Second-order bounds on the C5–Br7 spin correlation in bromobenzene

Bromobenzene, C₆H₅Br, is the planar ring C(Br)–CH–CH–CH–CH–CH, numbered 1 to 6 in that order, with Br7 on C1. The ring atoms lie on a circle in the yz plane, with z pointing from its centre to C1 and numbers increasing from +z towards +y, and outside bonds are radial. Its bonds, and their symmetric copies, are C1–C2 = 1.40, C2–C3 = 1.40, C3–C4 = 1.40, C1–Br7 = 1.91 and C–H = 1.09 Å. Ĥ is the Coulomb Hamiltonian of 8 π electrons (68 more are frozen) in 7 orbitals: π₁² π₂² π₃² π₄² of Hartree–Fock (RHF) in cc-pVDZ, and the 3 virtual π combinations closest to the STO-3G space. Its rounded integrals define a finite-basis problem, not the continuum one. Energies are in Eh, with totals counted from E(RHF) = −2802.522 Eh. The Fock levels are π₁ −0.528 (24% on C1), π₂ −0.436 (67% on Br7), π₃ −0.350, π₄ −0.333 (26% on C4), π₅ 0.217, π₆ 0.224 and π₇ 0.445. Percentages are uncertified weights of orbitals on atoms and, below, of vectors in excitations i → a of the RHF determinant (only the largest are listed).

ψ is the lowest of 260 ¹A₁ states (in C₂v), and A is the C5–Br7 spin correlation, the scalar product of the π spins on the two atoms, averaged over its C₂v images. Operators are projected on these states. Atomic orbitals are the valence STO-3G functions, projected on the active orbitals and Löwdin-orthogonalized. Enclose ⟨A⟩ in ψ with a width quadratic in the error of the trial states φ: the normalized Møller–Plesset wavefunctions through a given order. A sharp floor under the second level may be used. Bounds are rounded outwards. Widths are taken from the printed bounds; other table entries, intermediate steps and diagnostics use unrounded values.

As exceptions, shares of the width and ratios quoted in the text come from the printed numbers. The bound s on the sine of φ's angle to ψ is rounded up.

On the ¹A₁ states, verified factorizations give A₋ = −0.5 ≤ A ≤ A₊ = 0.25. The second ¹A₁ level (21% π₁ → π₅), rounded down, is β = 0.306. A verified Cholesky factorization of Ĥ − β plus a rank-one term proves that only ψ lies below it (this step needs the whole matrix, and is not timed below). Let E and a be the means in φ, r = (Ĥ − E)φ, σ = ‖r‖ and f = (A − a)φ. By Temple and Eckart, the sine of φ's angle to ψ is at most s = σ/√(σ² + (β − E)²).

For x ⊥ φ, subtracting [Ĥ, |x⟩⟨φ| − |φ⟩⟨x|] from A leaves ⟨A⟩ unchanged since ψ is an eigenstate (the hypervirial theorem). In φ, the mean becomes a′ = a − 2⟨r, x⟩ and the spread ρ = ‖f − Kx‖, where K is Ĥ − E projected off φ. Splitting ψ along and across φ then puts ⟨A⟩ between a′ ∓ 2sρ + s²(A∓ − a′ ∓ 2σ‖x‖), and solving Kx ≈ f removes the term linear in s.

Order 4 has E = −0.0667 and σ = 0.01838, so s = 0.01838/√(0.01838² + 0.3727²) ≈ 0.0493. It has a = 0.00150, ‖f‖ = 0.03937 and ⟨r, f⟩ = −2.50×10⁻⁵. On f, K has mean 0.80937 and root mean square 0.83048, so the best multiple is x = (0.80937/0.83048²) f = 1.17 f, with ρ = 0.03937×√(1 − (0.80937/0.83048)²) ≈ 0.00882. With x minimizing ρ among m vectors f, Kf, …:
m | ms | ρ | ‖x‖ | a′ | 2sρ | lower | upper
0 | – | 0.0394 | 0 | 0.00150 | 0.00388 | −0.0036 | 0.0060
1 | 0.9 | 0.00882 | 0.0462 | 0.00156 | 0.000869 | −0.0006 | 0.0031
2 | 4 | 0.00299 | 0.0508 | 0.00160 | 0.000294 | 0.0000 | 0.0025
4 | 8 | 0.000641 | 0.0521 | 0.00163 | 6.32×10⁻⁵ | 0.0003 | 0.0024
8 | 12 | 4.13×10⁻⁵ | 0.0522 | 0.00163 | 4.07×10⁻⁶ | 0.0004 | 0.0023
16 | 17 | 2.52×10⁻⁷ | 0.0522 | 0.00163 | 2.49×10⁻⁸ | 0.0004 | 0.0023

At m = 4 the bounds are 0.00163 − 6.32×10⁻⁵ − 0.00243×(0.5016 + 0.0019) and 0.00163 + 6.32×10⁻⁵ + 0.00243×(0.2484 + 0.0019). The two terms in ρ are then 6.0% of the width, against 81% at m = 0. The last x is 26% π₂ π₃ → π₅ π₆, 10% π₃ π₄ → π₅ π₆ and 8.0% π₂² → π₅², and its largest contributions to a′ − a are 0.00018 (π₃ π₄ → π₅ π₆), −0.00013 (π₂ π₃ → π₅ π₆) and 7.9×10⁻⁵ (π₄² → π₅²).

Diagonalization gives 0.001631, from which these errors are counted. Each row uses the first m within 15% of its best width, and the last column divides its width by 0.00176, the distance from RHF's −0.00013 to the uncertified true 0.00163 (A₋ or A₊ marks a bound no better than that):
φ | dimension | σ | s | error of a | of the last a′ | width at m = 0 | m used | lower | upper | relative width
RHF | 1 | 0.226 | 0.595 | −0.0018 | 0.00027 | 0.37 | 1 | −0.20 | 0.11 | 180
order 1 | 51 | 0.0995 | 0.268 | −0.00096 | 3.5×10⁻⁵ | 0.097 | 2 | −0.038 | 0.022 | 34
order 2 | 222 | 0.0559 | 0.151 | −0.00052 | 1.0×10⁻⁵ | 0.042 | 2 | −0.011 | 0.009 | 11
order 3 | 260 | 0.0324 | 0.0869 | −0.00027 | 3.2×10⁻⁶ | 0.021 | 4 | −0.0024 | 0.0037 | 3.5
order 4 | 260 | 0.0184 | 0.0493 | −0.00013 | 9.5×10⁻⁷ | 0.0096 | 4 | 0.0003 | 0.0024 | 1.2
order 6 | 260 | 0.00542 | 0.0146 | −2.4×10⁻⁵ | 5.9×10⁻⁸ | 0.0025 | 8 | 0.00152 | 0.00169 | 0.097
order 8 | 260 | 0.00136 | 0.00366 | −5.0×10⁻⁸ | <10⁻⁸ | 0.00059 | 8 | 0.001624 | 0.001635 | 0.0063

From order 1 to order 8, s falls 73-fold, the plain width 160-fold and the corrected one 5500-fold. The RHF value, −0.0001331, is first excluded by order 4, and order 8 proves that correlation in this space raises ⟨A⟩ by 0.001757 to 0.001769. ⟨A⟩ is positive, as order 4 is the first to prove; RHF has it wrong.